The spinless Salpeter equation for a particle of mass 1 in the sech well

In the continuum in three dimensions (ħ = c = 1), H = √(p² + 1) + V(r), with V = −1.2 sech(0.1r). Bound the lowest level E for ℓ = 0, 1 and 2. Gaps are relative to the binding energy below 1.

Bounds are rounded outwards (lower ones down, upper ones up). Gaps and other percentages come from the printed numbers.

Two local substitutes for the root give lower bounds. One is Herbst's inequality, which in the sector ℓ is |p| ≥ C/r with C = 2Γ(ℓ/2 + 1)²/Γ(ℓ/2 + ½)². It's applied after √(p² + 1) ≥ s|p| + √(1 − s²) for any s in [0, 1]. The other uses that the square root is operator monotone: for any φ(r), 1 + p² ≥ M = 1 + φ′ + (2ℓ + 2)φ/r − φ², so H ≥ V + √M if M ≥ 0. From above, the root lies below each tangent (1 + p² + μ²)/(2μ), which gives a Schrödinger operator, and Ritz's method can take it exactly in momentum space. All bounds are proved in interval arithmetic. Brackets show the gap to the best bound on the other side.

For ℓ = 0, where the binding energy is about 1.05 (uncertified):
- With C = 2/π and s = 0.26, V + 0.26C/r ≥ −1.098, with its minimum at r ≈ 2.4, and the mass adds about 0.9656, so E ≥ −0.133 (8.1%).
- φ = 11r/(100 + r²) gives M = 1 + 33/(100 + r²) − 143r²/(100 + r²)² and E ≥ −0.0555 (0.75%), tightest at r ≈ 3.4.
- φ = r/(100 + r²) + r/√(100 + r²) gives M = 1 + 3/√(100 + r²) + 3/(100 + r²) − r²/(100 + r²) − 3r²/(100 + r²)^(3/2) − 3r²/(100 + r²)² and E ≥ −0.0499 (0.22%), tightest at r ≈ 3.5.
- The best φ solves a Klein–Gordon problem: a validated node count shows 1 + p² ≥ max(−0.04776 − V, 0)², so E ≥ −0.04776 (0.014%).
- The nonrelativistic tangent μ = 1 adds 1 to the level of p²/2 + V, at most −1.043303, so E ≤ −0.04330 (0.42%).
- The tangent μ = 1.075 adds about 1.002616 to the level of p²/2.15 + V, at most −1.048613, so E ≤ −0.04599 (0.17%).
- The radial function e^(−0.43r) has ⟨V⟩ ≈ −1.115569 and ⟨p²⟩ = 0.1849, so Jensen's inequality would put its kinetic term below 1.088532. Its momentum density, ∝ p²/(p² + 0.1849)⁴, gives about 1.082564, so E ≤ −0.03300 (1.4%).
- Polynomials of 4, 6 and 8 terms times e^(−1.5r) give E ≤ −0.03554, −0.04744 and −0.04761 (1.4 s).
So −0.04776 ≤ E ≤ −0.04761, a gap of 0.014%.

For ℓ = 1, where the binding energy is about 0.953 (uncertified):
- With C = π/2 and s = 0.39, V + 0.39C/r ≥ −0.9572, with its minimum at r ≈ 3.9, and the mass adds about 0.9208, so E ≥ −0.037 (8.8%).
- φ = 0.13r e^(−0.05r) gives M = 1 + 0.65e^(−0.05r) − 0.0065r e^(−0.05r) − 0.0169r²e^(−0.1r) and E ≥ 0.0422 (0.50%), tightest at r ≈ 4.7.
- φ = 0.147r e^(−0.05r) − 0.0665r/√(4 + r²) gives M = 1 + 0.735e^(−0.05r) − 0.00735r e^(−0.05r) − 0.021609r²e^(−0.1r) − 0.3325/√(4 + r²) + 0.019551r²e^(−0.05r)/√(4 + r²) − 0.00442225r²/(4 + r²) + 0.0665r²/(4 + r²)^(3/2) and E ≥ 0.0457 (0.13%), tightest at r ≈ 0.90 and 5.1.
- The best φ gives E ≥ 0.04673 (0.020%).
- The nonrelativistic tangent μ = 1 adds 1 to the level of p²/2 + V, at most −0.943935, so E ≤ 0.05607 (0.98%).
- The tangent μ = 1.12 adds about 1.006429 to the level of p²/2.24 + V, at most −0.957135, so E ≤ 0.04930 (0.27%).
- The radial function r e^(−0.53r) has ⟨V⟩ ≈ −1.065483 and ⟨p²⟩ = 0.2809, so Jensen's inequality would put its kinetic term below 1.131769. Its momentum density, ∝ p⁴/(p² + 0.2809)⁶, gives about 1.125496, so E ≤ 0.06002 (1.4%).
- Polynomials of 4, 6 and 8 terms times r e^(−1.5r) give E ≤ 0.05959, 0.04706 and 0.04692 (1.4 s).
So 0.04673 ≤ E ≤ 0.04692, a gap of 0.020%.

For ℓ = 2, where the binding energy is about 0.864 (uncertified):
- With C = 8/π and s = 0.46, V + 0.46C/r ≥ −0.8301, with its minimum at r ≈ 4.9, and the mass adds about 0.8879, so E ≥ 0.057 (9.2%).
- φ = 0.135r e^(−0.05r) gives M = 1 + 0.945e^(−0.05r) − 0.00675r e^(−0.05r) − 0.018225r²e^(−0.1r) and E ≥ 0.1321 (0.49%), tightest at r ≈ 5.7.
- φ = 0.173r e^(−0.05r) − 0.305r/(5 + r) gives M = 1 + 1.211e^(−0.05r) − 0.00865r e^(−0.05r) − 0.029929r²e^(−0.1r) − 2.135/(5 + r) + 0.10553r²e^(−0.05r)/(5 + r) + 0.305r/(5 + r)² − 0.093025r²/(5 + r)² and E ≥ 0.1351 (0.15%), tightest at r ≈ 6.0.
- The best φ gives E ≥ 0.13617 (0.023%).
- The nonrelativistic tangent μ = 1 adds 1 to the level of p²/2 + V, at most −0.848658, so E ≤ 0.15135 (1.8%).
- The tangent μ = 1.16 adds about 1.011034 to the level of p²/2.32 + V, at most −0.871703, so E ≤ 0.13934 (0.37%).
- The radial function r² e^(−0.61r) has ⟨V⟩ ≈ −1.017000 and ⟨p²⟩ = 0.3721, so Jensen's inequality would put its kinetic term below 1.171367. Its momentum density, ∝ p⁶/(p² + 0.3721)⁸, gives about 1.164719, so E ≤ 0.14772 (1.3%).
- Polynomials of 4, 6 and 8 terms times r² e^(−1.2r) give E ≤ 0.1364803, 0.1363733 and 0.1363721 (1.8 s).
So 0.13617 ≤ E ≤ 0.1363721, a gap of 0.023%. The last Ritz step gained 0.59% of that.

The step from ℓ = 0 to ℓ = 1 is therefore between 0.09434 and 0.09468.